Conserved strings in an Ising model with transverse fields on some sites on two triangles that share a side

Each site has a spin ½ with Pauli matrices X, Y, Z, and a string is a product of these. Find the lowest eigenvalue E₀, and the next, of
  (a) H = −2Z₁Z₂ − Z₁Z₃ − 2Z₂Z₃ − 2Z₂Z₄ − Z₃Z₄ − 2X₃
  (b) H = 3Z₁Z₂ − 2Z₁Z₃ − 3Z₂Z₃ − 2Z₂Z₄ + 3Z₃Z₄ − 3X₁
  (c) H = Z₁Z₂ + Z₁Z₃ + Z₂Z₃ + Z₂Z₄ + Z₃Z₄ − X₄
  (d) H = −Z₁Z₂ − Z₁Z₃ − 3Z₂Z₃ − Z₂Z₄ − Z₃Z₄ − 2X₃

Lower bounds are rounded down. Percentages come from the rounded numbers as printed.

(a) A sum Σ aP of mutually anticommuting strings squares to Σ a², so it is at least −√(Σ a²). Splitting the terms into such groups,
  −2X₃ − 2Z₂Z₃ ≥ −√(4 + 4) = −2√2
  −2Z₁Z₂ − Z₁Z₃ − 2Z₂Z₄ − Z₃Z₄ ≥ −6 (term by term)
and E₀ ≥ −6 − 2√2 ≥ −8.8285.

The independent strings q₁ = Z₁Z₂ and q₂ = Z₁Z₄ commute with each other and with every term, so each can be set to ±1. Since Z₂Z₃ = q₁·Z₁Z₃, Z₃Z₄ = q₂·Z₁Z₃, Z₁Z₂ = q₁, Z₂Z₄ = q₁q₂,
  H = −2q₁ − 2q₁q₂ + (−1 − 2q₁ − q₂)Z₁Z₃ − 2X₃.
Here Z₁Z₃ and X₃ anticommute. In a sector their sum is traceless, and gives a square root with either sign.

Each row is a sector. Its lowest level is the constant, if any, minus the length of each vector of coefficients.
q₁ q₂ | constant | coefficients of Z₁Z₃, X₃ | lowest level
+ + | −4 | (−4, −2) | −4 − 2√5 ≈ −8.472
+ − | 0 | (−2, −2) | −2√2 ≈ −2.828
− + | 4 | (0, −2) | 2
− − | 0 | (2, −2) | −2√2 ≈ −2.828

Each choice of the q's and of the roots' signs holds two states. So E₀ = −4 − 2√5 ≈ −8.4721, with two states. The next level is −2√2, and the gap is 4 − 2√2 + 2√5 ≈ 5.6437. The first bound was 4.2% too low.

(b) Grouping the terms,
  −3X₁ + 3Z₁Z₂ ≥ −√(9 + 9) = −3√2
  −2Z₁Z₃ − 3Z₂Z₃ − 2Z₂Z₄ + 3Z₃Z₄ ≥ −10 (term by term)
and E₀ ≥ −10 − 3√2 ≥ −14.2427.

The independent strings q₁ = Z₂Z₃ and q₂ = Z₂Z₄ commute with each other and with every term, so each can be set to ±1. Since Z₁Z₃ = q₁·Z₁Z₂, Z₂Z₃ = q₁, Z₂Z₄ = q₂, Z₃Z₄ = q₁q₂,
  H = −3q₁ − 2q₂ + 3q₁q₂ + (3 − 2q₁)Z₁Z₂ − 3X₁.
Here Z₁Z₂ and X₁ anticommute. In a sector their sum is traceless, and gives a square root with either sign.

q₁ q₂ | constant | coefficients of Z₁Z₂, X₁ | lowest level
+ + | −2 | (1, −3) | −2 − √10 ≈ −5.162
+ − | −4 | (1, −3) | −4 − √10 ≈ −7.162
− + | −2 | (5, −3) | −2 − √34 ≈ −7.831
− − | 8 | (5, −3) | 8 − √34 ≈ 2.169

Each choice of the q's and of the roots' signs holds two states. So E₀ = −2 − √34 ≈ −7.8310, with two states. The next level is −4 − √10, and the gap is −2 − √10 + √34 ≈ 0.6687. The first bound was 82% too low.

(c) Grouping the terms,
  −X₄ + Z₂Z₄ ≥ −√(1 + 1) = −√2
  Z₁Z₂ + Z₁Z₃ + Z₂Z₃ + Z₃Z₄ ≥ −4 (term by term)
and E₀ ≥ −4 − √2 ≥ −5.4143.

The independent strings q₁ = Z₁Z₂ and q₂ = Z₁Z₃ commute with each other and with every term, so each can be set to ±1. Since Z₃Z₄ = q₁q₂·Z₂Z₄, Z₁Z₂ = q₁, Z₁Z₃ = q₂, Z₂Z₃ = q₁q₂,
  H = q₁ + q₂ + q₁q₂ + (1 + q₁q₂)Z₂Z₄ − X₄.
Here Z₂Z₄ and X₄ anticommute. In a sector their sum is traceless, and gives a square root with either sign.

q₁ q₂ | constant | coefficients of Z₂Z₄, X₄ | lowest level
+ + | 3 | (2, −1) | 3 − √5 ≈ 0.764
+ − | −1 | (0, −1) | −2
− + | −1 | (0, −1) | −2
− − | −1 | (2, −1) | −1 − √5 ≈ −3.236

Each choice of the q's and of the roots' signs holds two states. So E₀ = −1 − √5 ≈ −3.2361, with two states. The next level is −2, and the gap is −1 + √5 ≈ 1.2361. The first bound was 67% too low.

(d) Grouping the terms,
  −2X₃ − 3Z₂Z₃ ≥ −√(4 + 9) = −√13
  −Z₁Z₂ − Z₁Z₃ − Z₂Z₄ − Z₃Z₄ ≥ −4 (term by term)
and E₀ ≥ −4 − √13 ≥ −7.6056.

The independent strings q₁ = Z₁Z₂ and q₂ = Z₁Z₄ commute with each other and with every term, so each can be set to ±1. Since Z₂Z₃ = q₁·Z₁Z₃, Z₃Z₄ = q₂·Z₁Z₃, Z₁Z₂ = q₁, Z₂Z₄ = q₁q₂,
  H = −q₁ − q₁q₂ + (−1 − 3q₁ − q₂)Z₁Z₃ − 2X₃.
Here Z₁Z₃ and X₃ anticommute. In a sector their sum is traceless, and gives a square root with either sign.

q₁ q₂ | constant | coefficients of Z₁Z₃, X₃ | lowest level
+ + | −2 | (−5, −2) | −2 − √29 ≈ −7.385
+ − | 0 | (−3, −2) | −√13 ≈ −3.606
− + | 2 | (1, −2) | 2 − √5 ≈ −0.236
− − | 0 | (3, −2) | −√13 ≈ −3.606

Each choice of the q's and of the roots' signs holds two states. So E₀ = −2 − √29 ≈ −7.3852, with two states. The next level is −√13, and the gap is 2 − √13 + √29 ≈ 3.7796. The first bound was 3.0% too low.